Lower bounds from smaller clusters, for charges (+2, −2, −1, +1) of masses (10, 5, 1.5, 1) in a plane

Four point charges move in a continuous plane, with H = Σ pᵢ²/2mᵢ + Σᵢ<ⱼ qᵢqⱼ/rᵢⱼ and ħ = 1. Particles 1 to 4 have charges +2, −2, −1, +1 and masses 10, 5, 1.5, 1. E is the bottom of the spectrum, at zero total momentum. Labels such as 12 name groups of particles. Bound E by splitting H.

Bounds are rounded outwards (lower ones down, upper ones up). Gaps, and percentages of them, come from the printed numbers.

If H is split into pieces, E is at least the sum of their ground energies. An attraction −g/r with kinetic energy νk²/2, where the momentum k is conjugate to the separation, has the ground energy −2g²/ν. An isolated pair has ν = 1/mᵢ + 1/mⱼ:
attracting pairs | g | ν | energy alone
12 | 4 | 0.3 | −320/3
13 | 2 | 23/30 | −10.43
24 | 2 | 1.2 | −20/3
34 | 1 | 5/3 | −1.2

Drop the repulsions (14, 23) and divide each particle's kinetic energy equally among its attractions. Rounded down, the pairs get ν₁₂ = 0.15; ν₁₃ = 0.3833; ν₂₄ = 0.6; ν₃₄ = 5/6, so E ≥ −2[16/0.15 + 4/0.3833 + 4/0.6 + 1/(5/6)] ≥ −249.94. Better, particle 1 gives all to 12; 2 gives all to 12; 3 gives all to 13; 4 gives 0.67 to 24 and 0.33 to 34. Then ν₁₂ = 0.3; ν₁₃ = 2/3; ν₂₄ = 0.67; ν₃₄ = 0.33, and E ≥ −2[16/0.3 + 4/(2/3) + 4/0.67 + 1/0.33] ≥ −136.67.

At zero total momentum p₁ can be eliminated, and any combination Σcₙpₙ with cⱼ − cᵢ = 1 (and c₁ = 0) is conjugate to the separation of i and j. A semidefinite program picks
k₁₂ = p₂ + 0.305p₃ + 0.379p₄, ν₁₂ = 0.299
k₁₃ = 0.015p₂ + p₃ + 0.162p₄, ν₁₃ = 0.665
k₂₄ = −0.019p₂ + 0.088p₃ + 0.981p₄, ν₂₄ = 0.86
k₃₄ = 0.002p₂ − 0.359p₃ + 0.641p₄, ν₃₄ = 0.508
To three decimals, Σνk² is 0.299p₂² + 0.765p₃² + 1.097p₄² + 0.199p₂·p₃ + 0.199p₂·p₄ + 0.199p₃·p₄, and twice the kinetic energy is 0.3p₂² + 0.767p₃² + 1.1p₄² + 0.2p₂·p₃ + 0.2p₂·p₄ + 0.2p₃·p₄. Unrounded, the latter minus the former is positive semidefinite. So E ≥ −2[16/0.299 + 4/0.665 + 4/0.86 + 1/0.508] ≥ −132.30.

A triple can also keep part of a repulsion. Each takes a positive part of the kinetic form, which fixes its three ν (rounded here, with their shares of the isolated values; the rest of each is spent in triples that lack that pair). Its energy is at least inf (hφ)/φ for its Hamiltonian h and any φ > 0 (Barta). Here log φ is a polynomial of 255 terms in compactified distances, and Bernstein expansions verify the infimum. With optimized shares:
123: potential −2/r₁₂ − 1.94/r₁₃ + 1.94/r₂₃, with ν₁₂ = 0.1500 (50%), ν₁₃ = 0.2820 (37%), ν₂₃ = 0.2199 (25%). Its pair 12 alone would have −53.33, and the triple is above −53.591.
124: potential −2/r₁₂ − 1.94/r₂₄ + 1.94/r₁₄, with ν₁₂ = 0.1500 (50%), ν₂₄ = 0.3346 (28%), ν₁₄ = 0.1724 (16%). Its pair 12 alone would have −53.33, and the triple is above −53.525.
134: potential −0.06/r₁₃ − 0.49/r₃₄ + 0.06/r₁₄, with ν₁₃ = 0.1948 (25%), ν₃₄ = 0.8167 (49%), ν₁₄ = 0.2604 (24%). Its pair 34 alone would have −0.588, and the triple is above −0.597.
234: potential −0.06/r₂₄ − 0.51/r₃₄ + 0.06/r₂₃, with ν₂₄ = 0.3850 (32%), ν₃₄ = 0.8500 (51%), ν₂₃ = 0.1176 (14%). Its pair 34 alone would have −0.612, and the triple is above −0.617.
So E ≥ −53.591 − 53.525 − 0.597 − 0.617 ≥ −108.33.

From above, the separately calculated fragments 12 + 34 give E ≤ −107.86, which 200 correlated Gaussians don't improve. Relative to that energy:
pieces | E ≥ | gap | seconds
pairs, equal shares | −249.94 | 132% | –
pairs, tuned shares | −136.67 | 27% | –
pairs, mixed momenta | −132.30 | 23% | 0.04
triples | −108.33 | 0.44% | 140
Thus −108.33 ≤ E ≤ −107.86, from the row for triples. Triples close 98% of the gap that pairs leave.

The rest is uncertified. The triples' own trial energies add up to −107.87, so up to about 98% of their gap comes from bounding them, and the rest from the splitting. With the repulsions dropped, the best triples would give about −131. The last column is the loss, relative to |E|, of the best splitting without that triple and its copies.
triple | loss without it
123 | 9.5%
124 | 6.6%
134 | under 0.5%
234 | under 0.5%